Is Seidl's plan optimal for four electrons with a softened Coulomb repulsion?

On a continuous line, the unit cells from x = 0 to 11 have constant densities ρ = A 0.15, B 0.25, C 0.35, D 0.65, E 0.95, F 0.65, G 0.35, H 0.2, J 0.15, K 0.15, L 0.15. Pairs at distance d repel with w = 1/√(d² + 25). V is the least mean repulsion of any plan, a joint distribution of the 4 positions with density ρ.

Bounds on V are rounded outwards (lower ones down, upper ones up), and percentages come from the printed numbers. Numbers after “at least” are rounded down, and those after “within” up, as is the constant κ.

With ∫xρ = 19.5 and ∫x²ρ ≈ 116.93, the mean d² of a pair is at most (2/3)(116.93 − 380.25/4) ≈ 14.6, which would need a fixed centre of mass. As w is falling and convex in d², V ≥ 0.953.

The running totals of ρ are 0.15, 0.4, 0.75, 1.4, 2.35, 3, 3.35, 3.55, 3.7, 3.85, 4. Seidl's plan puts particles where they reach t, t + 1, t + 2 and t + 3, for t uniform in (0, 1), moving linearly through
t | positions | repulsion, at the unrounded positions
0 | 0, 3.38, 4.63, 6 | 1.005
0.15 | 1, 3.62, 4.79, 6.43 | 1.031
0.35 | 1.8, 3.92, 5, 7 | 1.043
0.4 | 2, 4, 5.08, 7.25 | 1.041
0.55 | 2.43, 4.16, 5.31, 8 | 1.026
0.7 | 2.86, 4.32, 5.54, 9 | 0.999
0.75 | 3, 4.37, 5.62, 9.33 | 0.991
0.85 | 3.15, 4.47, 5.77, 10 | 0.969
1 | 3.38, 4.63, 6, 11 | 0.939
Integrating over t gives V ≤ 1.009759. The plan would be optimal if w were convex in d, but w is concave below d ≈ 3.54. The tangent at d = 6.37 stays under w down to 0, and using it on that stretch makes w convex and gives V ≥ 0.971878. The two differ because neighbours come within 1.08.

A plan on cell centres becomes a continuous one, with the same distances, when all particles slide together across their cells. This one gives V ≤ 1.0072:
probability | cells | d | repulsion, rounded
0.15 | AEFG | 4, 5, 6, 1, 2, 1 | 0.1562 + 0.1414 + 0.1280 + 0.1961 + 0.1857 + 0.1961 = 1.0035
0.05 | BEEH | 3, 3, 6, 0, 3, 3 | 0.1715 + 0.1715 + 0.1280 + 0.2000 + 0.1715 + 0.1715 = 1.0140
0.2 | BEFG | 3, 4, 5, 1, 2, 1 | 0.1715 + 0.1562 + 0.1414 + 0.1961 + 0.1857 + 0.1961 = 1.0470
0.15 | CDFH | 1, 3, 5, 2, 4, 2 | 0.1961 + 0.1715 + 0.1414 + 0.1857 + 0.1562 + 0.1857 = 1.0366
0.15 | CEEJ | 2, 2, 6, 0, 4, 4 | 0.1857 + 0.1857 + 0.1280 + 0.2000 + 0.1562 + 0.1562 = 1.0118
0.05 | CEEK | 2, 2, 7, 0, 5, 5 | 0.1857 + 0.1857 + 0.1162 + 0.2000 + 0.1414 + 0.1414 = 0.9704
0.1 | DDEK | 0, 1, 6, 1, 6, 5 | 0.2000 + 0.1961 + 0.1280 + 0.1961 + 0.1280 + 0.1414 = 0.9896
0.15 | DDFL | 0, 2, 7, 2, 7, 5 | 0.2000 + 0.1857 + 0.1162 + 0.1857 + 0.1162 + 0.1414 = 0.9452

For a lower bound, take any plan and round each coordinate up or down at random, independently and without bias, to a mesh of spacing h. That adds a variance of h²/6 on average, so if w″ ≤ κ the repulsion rises by at most κh²/6 for each pair, or κh² in all. Here w″ peaks at d² = 37.5, and κ = 0.00162 suffices. Whatever the plan, each cell's weight goes equally to its ends, giving node occupations m. So for any potential u on the nodes, the rounded plan costs at least the mesh bound, Σmu + min(repulsion − Σu), minimized over all their configurations. For h = 1, with an optimal u rounded:
x = 0, 1, 2, 3, 4, 5, 6, 7, 8, 9, 10, 11: m = 0.075, 0.2, 0.3, 0.5, 0.8, 0.8, 0.5, 0.275, 0.175, 0.15, 0.15, 0.075; u = 0.061, 0.1031, 0.1468, 0.1832, 0.2047, 0.2083, 0.193, 0.1601, 0.1172, 0.0753, 0.0354, 0
Rounded down, Σmu is 0.66887 and the minimum is 0.33193, with particles at 1, 4, 6 and 6.

Finer meshes, with upper bounds from sliding plans across cells of side h (the best of which stands for V in gap/V), give
h | nodes | mesh bound | κh², rounded up | V ≥ | V ≤ | gap/V | time
1 | 12 | 1.0008 | 0.0017 | 0.9991 | 1.0072 | 0.81% | 0.03 s
1/2 | 23 | 1.00373 | 0.00041 | 1.00332 | 1.00524 | 0.19% | 0.04 s
1/4 | 45 | 1.00439 | 0.00011 | 1.00428 | 1.00480 | 0.052% | 0.2 s
1/8 | 89 | 1.004578 | 0.000026 | 1.004552 | 1.004679 | 0.013% | 2 s

In the finest mesh plan, particles can coincide, and the centre of mass has variance 0.24, against 0.62 in Seidl's. A particle's mean distance to its nearest neighbour, by its cell, is (uncertified)
cell | A | B | C | D | E | F | G | H | J | K | L
Seidl's plan | 3.00 | 2.31 | 1.68 | 1.21 | 1.19 | 1.21 | 1.68 | 2.35 | 3.08 | 3.85 | 4.62
mesh plan | 3.73 | 2.75 | 1.70 | 0.59 | 0.72 | 1.17 | 0.78 | 2.43 | 3.63 | 4.52 | 5.41

The best of these bounds are 1.004552 ≤ V ≤ 1.004679, so Seidl's plan is too high by at least 0.50%. Changing the range in w = 1/√(d² + s), and taking the better of the mesh h = 1/8 and the bounds from Seidl's plan:
s | V ≥ | V ≤ | Seidl's plan | which is
2.25 | 1.98279 | 1.98365 | 1.98365 | within 0.044%, but not proved optimal
9 | 1.42127 | 1.42164 | 1.42457 | too high by at least 0.20%
64 | 0.68695 | 0.68700 | 0.69053 | too high by at least 0.51%
225 | 0.388380 | 0.388391 | 0.389402 | too high by at least 0.26%